Pairing of 30 active spin-½ atoms in shells of a 2:1 oblate trap: quasi-spin bounds

The model keeps five levels at ε = 0, 1, 2, 3, 4 (in model units), with room for Ω = 1, 2, 4, 6, 9 time-reversed pairs. All 30 spin-½ atoms are paired (seniority 0). With p_j pairs in level j, and S₊ = Σ S_j₊ creating a pair in any state,
H = 2 p₂ + 4 p₃ + 6 p₄ + 8 p₅ − G S₊S₋, G = 0.3.
Bound the lowest energy E in this sector.

Bounds are rounded outwards (lower ones down, upper ones up), and the terms that go into them to the safe side. Gaps come from the printed numbers, unless stated otherwise.

The levels are quasi-spins 1/2, 1, 2, 3, 9/2, with S_j₊S_j₋ = p_j(Ω_j − p_j + 1). The Fermi sea p = (1, 2, 4, 6, 2) gives E ≤ 72 − 0.3·(1·1 + 2·1 + 4·1 + 6·1 + 2·8) = 63.3. The total quasi-spin is ≤ 11, so its Casimir gives S₊S₋ ≤ 15·8 = 120 and E ≥ 72 − 0.3·120 = 36. The state φ that attains 120 fills each level to 15/22, and has energy (15/22)·128 − 36 ≤ 51.28.

Pair vibrations (RPA). Close the lowest four levels, with 13 pairs and energy 56. Let b = S_j₋/√Ω_j above and S_j₊/√Ω_j below. Then b†b is at most the number of excitations and [b, b†] ≤ 1, so Bogoliubov's sum of squares for true bosons, if stable, still bounds H from below. Give the bosons the coupling 0.057, and bound the other 0.243 of G by the Casimir. The modes solve
1/z + 2/(z − 2) + 4/(z − 4) + 6/(z − 6) + 9/(8 − z) = 1/0.057.
At z = 7.141 the left side is at most 0.141 + 0.390 + 1.274 + 5.259 + 10.478 < 1/0.057, so this chemical potential is stable, and the roots below that are ≤ 0.052, 2.105, 4.23 and 6.701. Their shifts from the closed levels give the zero-point energy, and the two extra pairs count at the chemical potential, so E ≥ 56 + 2·7.141 − (0.052 − 0) − (2.105 − 2) − (4.23 − 4) − (6.701 − 6) − 0.243·120 ≥ 40.03.

Schur complement. The state φ draws 15 of 22 places without replacement, so its energy variance is (15·7/21)·[864/22 − (128/22)²] ≤ 27.108. Orthogonal to φ the quasi-spin is ≤ 10, so S₊S₋ ≤ 14·7 and H ≥ 72 − 0.3·98 = 42.6. With φ's energy rounded down, the lower root of (51.272 − E)(42.6 − E) = 27.108 gives E ≥ 40.16.

Two-level pieces. Write H as a sum of four pieces, each with one step of the spectrum and a share of G, so that E is at least the sum of their minima. With q pairs above level k, a piece is tridiagonal in q, for two quasi-spins that Perron–Frobenius makes maximal.
k | piece | quasi-spins | q | lowest ≥
1 | 2 q − 0.003 S₊S₋ | 1/2, 21/2 | 14 to 15 | 27.660
2 | 2 q − 0.045 S₊S₋ | 3/2, 19/2 | 12 to 15 | 19.302
3 | 2 q − 0.111 S₊S₋ | 7/2, 15/2 | 8 to 15 | 5.620
4 | 2 q − 0.141 S₊S₋ | 13/2, 9/2 | 2 to 9 | −6.257
Piece 1 has diagonal (27.661, 29.685) and off-diagonal −0.003·(√105). Shifted by −27.660, its pivots are 0.00100, 1.1 > 0.
Piece 2 has diagonal (19.545, 21.725, 24.085, 26.625) and off-diagonal −0.045·(√273, √336, 15). Shifted by −19.302, its pivots are 0.243, 0.148, 0.186, 4.9 > 0.
Piece 3 has diagonal (8.119, 9.675, 11.675, 14.119, 17.007, 20.339, 24.115, 28.335) and off-diagonal −0.111·(21, √720, √825, √768, √585, √336, √105). Shifted by −5.620, its pivots are 2.50, 1.88, 1.34, 0.902, 0.902, 6.73, 17.9, 23 > 0.
Summing all four, E ≥ 46.32.

Barta. No off-diagonal element of H is positive, so E is at least the least local energy Hψ/ψ of any ψ > 0. With the amplitude Π x_j^p_j on each placement of the 15 pairs, Hψ/ψ = Σ 2ε_j p_j − G[15 + (Σ p_j/x_j)(Σ (Ω_j − p_j) x_j)]. For x = 1, 0.8656, 0.6894, 0.5418, 0.3865, the five lowest of the 134 fillings p and the highest are
(1, 2, 4, 6, 2): 72 − 0.3·(15 + 25.362·2.7055) ≥ 46.91
(1, 1, 4, 0, 9): 90 − 0.3·(15 + 31.244·4.1164) ≥ 46.91
(1, 2, 3, 0, 9): 88 − 0.3·(15 + 30.949·3.9402) ≥ 46.91
(1, 0, 0, 5, 9): 102 − 0.3·(15 + 33.5144·5.0306) ≥ 46.92
(0, 0, 0, 6, 9): 108 − 0.3·(15 + 34.3601·5.4888) ≥ 46.92
(0, 0, 4, 6, 5): 92 − 0.3·(15 + 29.813·4.2772) ≥ 49.24
So E ≥ 46.91.

The projected BCS state (S₁₊ + 0.82 S₂₊ + 0.64 S₃₊ + 0.48 S₄₊ + 0.35 S₅₊)¹⁵|0⟩/15! has a squared norm of about 0.000144, the t¹⁵ coefficient of (1 + t) (1 + 0.6724 t)² (1 + 0.4096 t)⁴ (1 + 0.2304 t)⁶ (1 + 0.1225 t)⁹. It has ⟨p⟩ ≈ 0.914, 1.75, 3.24, 4.20, 4.90 and, from unrounded values, Σ 2ε_j⟨p_j⟩ ≤ 80.8349 and ⟨S₊S₋⟩ ≥ 110.35046, so E ≤ 80.8349 − 0.3·110.35046 ≤ 47.7298. Barta's least and greatest local energies Hψ/ψ for a converged ψ > 0 (134 components, 30 ms) give 47.7265 ≤ E ≤ 47.7266, with ⟨p⟩ ≈ 0.915, 1.75, 3.25, 4.22, 4.87. That upper bound is a gain of 15.5734 on the sea, of which this projected state misses 0.021%.

The column G = 0.3 gives the gap from each lower bound above to 47.7266, as a share of that gain. The other two use their own gains, and retuned, unrounded bounds.
method | G = 0.075 | G = 0.3 | G = 1.2 | time
Casimir | 683% | 75% | 15% | <1 ms
bosons | 220% | 49% | 11% | 0.1 s
Schur | 696% | 49% | 1.1% | <1 ms
two-level pieces | 76% | 9.0% | 0.65% | 90 ms
Barta | 76% | 5.2% | 0.31% | 40 ms